Handy–Bessis bounds for a linear rotor in the potential −2 cos²θ + 8 cos⁴θ − 20 cos⁶θ, with M = 1

A linear rigid rotor at an angle θ to a field has H = J² + V, with V = −2 cos²θ + 8 cos⁴θ − 20 cos⁶θ, in units of its rotational constant. Its angular momentum about the field is M = 1, and J is not truncated. Bound the lowest level of this sector, E₀.

Bounds, including derived ones, are rounded outwards (lower ones down, upper ones up). Widths and widening factors come from the printed numbers, and keep two significant digits.

Let z = cos θ, with a prime for d/dz. The lowest state has no node, so μₜ = ∫zᵗ Gψ dz, with G = (1 − z²)^(1/2), are the moments of a positive measure. For a test function Gh, (H − E)Gh = GR with
  R = (z² − 1)h″ + 4zh′ + (−20z⁶ + 8z⁴ − 2z² + 2 − E)h.
At E = E₀, ∫GRψ dz = 0. Taking h = zᵗ for even t gives
  −20μₜ₊₆ + 8μₜ₊₄ − 2μₜ₊₂ + [(t + 1)(t + 2) − E]μₜ − t(t − 1)μₜ₋₂ = 0
With μ₀ = 1, in terms of E, μ₂ and μ₄,
  μ₆ = 0.1 − 0.05E − 0.1μ₂ + 0.4μ₄
  μ₈ = −0.06 − 0.02E + 0.56μ₂ − 0.05Eμ₂ + 0.06μ₄
  μ₁₀ = −0.034 − 0.003E − 0.366μ₂ − 0.02Eμ₂ + 1.484μ₄ − 0.05Eμ₄
  μ₁₂ = (2724 − 1442E + 25E² − 4824μ₂ + 20Eμ₂ + 2076μ₄ − 400Eμ₄)/10000
  μ₁₄ = (−21882 − 219E + 100E² + 132182μ₂ − 12510Eμ₂ + 125E²μ₂ − 45768μ₄ − 700Eμ₄)/50000

Their Hankel matrix must be positive, also when weighted by 1 − z². For instance,
  μ₂μ₆ − μ₄² = 0.1μ₂ − 0.05Eμ₂ − 0.1μ₂² + 0.4μ₂μ₄ − μ₄² ≥ 0
  μ₄μ₈ − μ₆² = (−4 + 4E − E² + 8μ₂ − 4Eμ₂ − 56μ₄ + 8Eμ₄ − 4μ₂² + 256μ₂μ₄ − 20Eμ₂μ₄ − 40μ₄²)/400 ≥ 0
Where that fails, some h has R > 0, which the integral above forbids at E₀. At E = 0.6,
  h = z⁶ + 0.45z² + 0.7
  h′ = 6z⁵ + 0.9z
  h″ = 30z⁴ + 0.9
  R = −20z¹² + 8z¹⁰ − 11z⁸ + 45z⁶ − 25.3z⁴ + 3.73z² + 0.08
R is positive for −1 < z < 1, with minimum 0.047 at z ≈ ±0.568. As h > 0 too, the local energy E + R/h exceeds E, and E₀ > 0.6 (Barta).
At E = 0.98,
  h = z⁸ + 0.6z⁴ + 0.6z² + 1.33
  h′ = 8z⁷ + 2.4z³ + 1.2z
  h″ = 56z⁶ + 7.2z² + 1.2
  R = −20z¹⁴ + 8z¹² − 14z¹⁰ + 81.82z⁸ − 79z⁶ + 26.852z⁴ − 3.248z² + 0.1566
R is positive for −1 < z < 1, with minimum 0.014 at z ≈ ±0.697. Also h > 0, so E₀ > 0.98.
At E = 2.4,
  h = −1
  h′ = 0
  h″ = 0
  R = 20z⁶ − 8z⁴ + 2z² + 0.4
R is positive for −1 < z < 1, with minimum 0.40 at z = 0. Here h < 0, so the local energy E + R/h is below E, and E₀ < 2.4.
At E = 1.12,
  h = −z⁸ − z⁶ − 0.7z⁴ − 1.2z² − 2.72
  h′ = −8z⁷ − 6z⁵ − 2.8z³ − 2.4z
  h″ = −56z⁶ − 30z⁴ − 8.4z² − 2.4
  R = 20z¹⁴ + 12z¹² + 8z¹⁰ − 68.48z⁸ + 47.32z⁶ − 9.576z⁴ + 0.784z² + 0.0064
R is positive for −1 < z < 1, with minimum 0.0064 at z = 0. Here h < 0, so the local energy E + R/h is below E, and E₀ < 1.12.
The table has the best bounds found as more moments are used, each with an exactly checked h. Diagonalization guides the search for E. The interval's width is relative to the first excitation energy in this sector, E₁ − E₀ ≈ 2.48.

moments up to | largest parity block | E₀ | width | seconds
z⁶ | 2 | [−12.1, 2.1] | 5.7 | 0.04
z⁸ | 3 | [−5.7, 1.8] | 3.0 | 0.04
z¹⁰ | 3 | [−0.9, 1.52] | 0.98 | 0.04
z¹² | 4 | [0.72, 1.19] | 0.19 | 0.05
z¹⁴ | 4 | [1.00, 1.104] | 0.042 | 0.05
z¹⁶ | 5 | [1.062, 1.080] | 0.0073 | 0.05
z²⁰ | 6 | [1.07266, 1.07303] | 1.5×10⁻⁴ | 0.07
z²⁴ | 7 | [1.0728757, 1.0728808] | 2.1×10⁻⁶ | 0.08
z²⁸ | 8 | [1.07287860, 1.07287867] | 2.8×10⁻⁸ | 0.1

With moments up to z¹⁴: leaving out the matrix weighted by 1 − z² widens the interval to [−82.3, 1.104], by a factor of 800.

Perturbation theory about the free rotor multiplies its lowest state by 1 + h₁ + h₂ + …, with
  h₁ = (9z² + 3z⁴ + 10z⁶)/27
  h₂ = (272304z² + 284835z⁴ + 204070z⁶ + 347085z⁸ + 112860z¹⁰ + 128700z¹²)/3127410
Its partial sums, of the terms as rounded, compare with the best bounds on E₀ as follows.

order | energy term | sum | (sum − nearer bound)/(E₁ − E₀)
0 and 1 | 4/3 ≈ 1.333333 | 1.333333 | 0.11
2 | ≈ −0.174140 | 1.159193 | 0.035
3 | ≈ −0.059650 | 1.099543 | 0.011
4 | ≈ −0.019491 | 1.080052 | 0.0029
5 | ≈ −0.005696 | 1.074356 | 6.0×10⁻⁴
6 | ≈ −0.001373 | 1.072983 | 4.2×10⁻⁵

Let E* be the lowest level for M = 2. With test functions (1 − z²) h,
  R = (z² − 1)h″ + 6zh′ + (−20z⁶ + 8z⁴ − 2z² + 6 − E)h
  −20μₜ₊₆ + 8μₜ₊₄ − 2μₜ₊₂ + [(t + 2)(t + 3) − E]μₜ − t(t − 1)μₜ₋₂ = 0
  μ₆ = 0.3 − 0.05E − 0.1μ₂ + 0.4μ₄
  μ₈ = 0.02 − 0.02E + 0.96μ₂ − 0.05Eμ₂ + 0.06μ₄
  μ₁₀ = −0.022 − 0.003E − 0.206μ₂ − 0.02Eμ₂ + 2.084μ₄ − 0.05Eμ₄
At E = 5.5,
  h = z⁶ + 0.38z² + 1.6
  h′ = 6z⁵ + 0.76z
  h″ = 30z⁴ + 0.76
  R = −20z¹² + 8z¹⁰ − 9.6z⁸ + 37.54z⁶ − 17.96z⁴ + 2.31z² + 0.04
R is positive for −1 < z < 1, with minimum 0.040 at z = 0. Also h > 0, so E* > 5.5.
At E = 5.8,
  h = −z⁴ − z² − 9
  h′ = −4z³ − 2z
  h″ = −12z² − 2
  R = 20z¹⁰ + 12z⁸ + 174z⁶ − 106.2z⁴ + 15.8z² + 0.2
R is positive for −1 < z < 1, with minimum 0.20 at z = 0. Here h < 0, so the local energy E + R/h is below E, and E* < 5.8.
Moments up to z²⁸ put E* in [5.61897042, 5.61897043], and E* − E₀ in [4.54609175, 4.54609183].